Temple and Schur bounds for Mn₃Cr as a centred triangle

Site 1 is Cr³⁺ (s = 3/2); sites 2, 3, 4 are Mn²⁺ (s = 5/2). H = Σ J Sᵢ·Sⱼ over 6 bonds (model values, cm⁻¹):
J = 12 on 1–4
J = 8 on 1–2, 1–3
J = 2 on 2–3, 2–4, 3–4
Bound E(S), the lowest energy of total spin S, and find the ground state's spin.

Bounds are rounded outwards (lower ones down, upper ones up), and the squared elements w and the terms of Schur's sum are rounded up. Errors and differences come from the printed numbers.

With S(…) summing spins, H is H₀ = 2 S₂·S₄ + 2 S(2,4)·S₃ + 8 S₁·S(2,3,4) plus V = 4 S₁·S₄. If S(2,4) and S(2,3,4) have spins a and b, H₀ has Kambe's levels ε = −3 b(b+1) + 4 S(S+1) − 41.25. Also 4 S₁·S₄ ≥ −4×(3/2)×(5/2 + 1) = −21.

By Weyl, a sector's nth level is at least its nth ε − 21; ρ is this bound for n = 2. Its first Kambe state has ⟨H⟩ = η ≥ E, where each bond of V adds J × projection factors × the dot product of the groups it joins. V's squared elements w to other states follow from 6j symbols, and only nonzero ones are listed. Temple gives E ≥ η − Σw/(ρ − η) if η < ρ. The Schur complement gives E ≥ L if L < ρ and Σ w/(ε − 21 − L) ≤ η − L.

S = 6, 10 multiplets: (a, b) = (5, 15/2) at ε = −64.5, (4, 13/2) at −19.5, (5, 13/2) at −19.5, (3, 11/2) at 19.5, …
  η = −64.5 + 4×(1/3)×(−51/4) = −81.5, and ρ = −40.5.
  To (4, 13/2) at −19.5: w = 4²×12/7 < 27.43
  To (5, 13/2) at −19.5: w = 4²×4/7 < 9.143
  Temple: E ≥ −81.5 − 36.573/41 ≥ −82.393.
  Schur: L = −82.374 works, as 27.43/41.874 + 9.143/41.874 ≤ 0.6551 + 0.2184 = 0.8735 ≤ 0.874.

S = 5, 14 multiplets: (a, b) = (4, 13/2) at ε = −67.5, (5, 13/2) at −67.5, (3, 11/2) at −28.5, (4, 11/2) at −28.5, …
  η = −67.5 + 4×(4/13)×(−45/4) = −2115/26, between −81.3462 and −81.3461. The lowest ε is degenerate, so Weyl's E ≥ −88.5 stands.

S = 4, 18 multiplets: (a, b) = (3, 11/2) at ε = −68.5, (4, 11/2) at −68.5, (5, 11/2) at −68.5, (2, 9/2) at −35.5, …
  η = −68.5 + 4×(3/11)×(−39/4) = −1741/22, between −79.1364 and −79.1363. The lowest ε is degenerate, so Weyl's E ≥ −89.5 stands.

S = 3, 19 multiplets: (a, b) = (2, 9/2) at ε = −67.5, (3, 9/2) at −67.5, (4, 9/2) at −67.5, (5, 9/2) at −67.5, …
  η = −67.5 + 4×(2/9)×(−33/4) = −449/6, between −74.8334 and −74.8333. The lowest ε is degenerate, so Weyl's E ≥ −88.5 stands.

Diagonalization certifies −82.15603 ≤ E(6) ≤ −82.15602. Errors from that upper end, relative to η − E ≈ −81.5 + 82.15602 = 0.65602, with Schur and Ritz keeping the lowest Kambe states exactly:
  Weyl: ≥ −85.5 (510%)
  Temple: ≥ −82.393 (36%)
  1 state: ≥ −82.374 (33%), ≤ −81.5 (100%)
  3 states: ≥ −82.1591 (0.47%), ≤ −82.144 (1.8%)
  6 states: ≥ −82.15605 (<0.01%), ≤ −82.15593 (0.014%)
Second-order perturbation theory, −81.5 − 27.43/45 − 9.143/45 ≈ −82.313, is too low by 24% of η − E.

For other spins Weyl gives E(2) ≥ −85.5 from (1, 7/2), E(1) ≥ −80.5 from (0, 5/2), E(0) ≥ −73.5 from (1, 3/2), and no less for the rest. That leaves S = 2, 3, 4, 5 and 6 open. With every sector diagonalized, E(4) ≤ −86.8925 and any other spin has E ≥ −86.4485, so 4 is lowest, by at least 0.444 cm⁻¹.